A particle in a convex pentagon

The vertices are A(0, 0), B(7, 0), C(7, 2), D(1, 4) and E(0, 1). Bound the lowest eigenvalue λ of the continuum −∇² with hard walls.

Bounds are rounded outwards (lower ones down, upper ones up), and mean energies are rounded up. Gaps and errors come from the printed bounds.

Each side has a linear function d that vanishes on it, and a point's distance from it is d/|∇d|.

side | function | length | value at (2, 2) | length/distance
AB | d₁ = y | 7 | 2 | 7/2
BC | d₂ = 7 − x | 2 | 5 | 2/5
CD | d₃ = 13 − x − 3y | 2√10 | 5 | 4
DE | d₄ = 3x + 1 − y | √10 | 5 | 2
EA | d₅ = x | 1 | 2 | 1/2

The area is S = 20.5, the perimeter P = 19.487, and the last column adds up to Q = 10.400. As 10d₁ + 3d₃ + d₄ = 40, the inradius is R ≤ 40/(10 + 3√10 + √10) ≤ 1.767. With j = 2.4048255… the first zero of J₀, the classical inequalities for convex regions give:

name | inequality | bound
Hersch | λ ≥ (π/2R)² | 0.7902
Makai | λ ≥ (πP/4S)² | 0.5573
Faber–Krahn | λ ≥ πj²/S | 0.8862
Pólya–Szegő | λ ≤ j²Q/2S | 1.467
Pólya | λ ≤ (πP/2S)² | 2.230

Next, |∇ψ|² = (1/12)(∂xψ − 3∂yψ)² + (2/3)(∂xψ)² + (1/4)(∂xψ + ∂yψ)². The longest chords in these directions are (4/3)×(1, −3) (between D and (7/3, 0)), 7×(1, 0) (between E and (7, 1)) and (13/4)×(1, 1) (between A and (13/4, 13/4)). On a chord t×v, the squared derivative along v costs at least π²/t², so λ ≥ π²(3/64 + 2/147 + 4/169) ≥ 0.8305.

Barta's bound is the infimum of −∇²φ/φ for a positive φ. With φ = d₁ d₂^0.7 d₃^0.8 d₄ that ratio is

0.21/d₂² + 1.6/d₃² + 4.8/(d₁d₃) + 2/(d₁d₄) − 1.12/(d₂d₃) + 4.2/(d₂d₄).

Exact Bernstein coefficients on 20 triangles show it to be at least 0.849. At (2.5, 1.8), where d = (1.8, 4.5, 5.1, 6.7, 2.5), it is 0.8511. This bound is below Faber–Krahn's.

Crouzeix–Raviart elements prove λ₂ ≥ 2.04, so Temple's bound is mean − variance/(2.04 − mean). The trial states are d₁d₂d₃d₄d₅ times a polynomial. The mean energy and variance below belong to the polynomial that is best for Temple, and Rayleigh's upper bound has its own.

degree | terms | mean | variance | Temple | Rayleigh | gap/Rayleigh | time
0 | 1 | 1.380 | 0.469 | 0.669 | 1.380 | 52% | 5 ms
1 | 3 | 1.284 | 0.314 | 0.868 | 1.274 | 32% | 6 ms
2 | 6 | 1.402 | 0.143 | 1.177 | 1.246 | 5.5% | 7 ms
4 | 15 | 1.463 | 0.1456 | 1.210 | 1.238 | 2.3% | 10 ms
6 | 28 | 1.457 | 0.140 | 1.216 | 1.235 | 1.5% | 20 ms
8 | 45 | 1.448 | 0.136 | 1.218 | 1.23310 | 1.2% | 30 ms

Lehmann–Goerisch with 531 quintic finite-element functions gives 1.232196 ≤ λ ≤ 1.232197. Measured from the latter, Temple's error at degree 8 is about 16 times Rayleigh's. At E, with 161.6°, ψ grows as r^1.11, but these polynomials as r².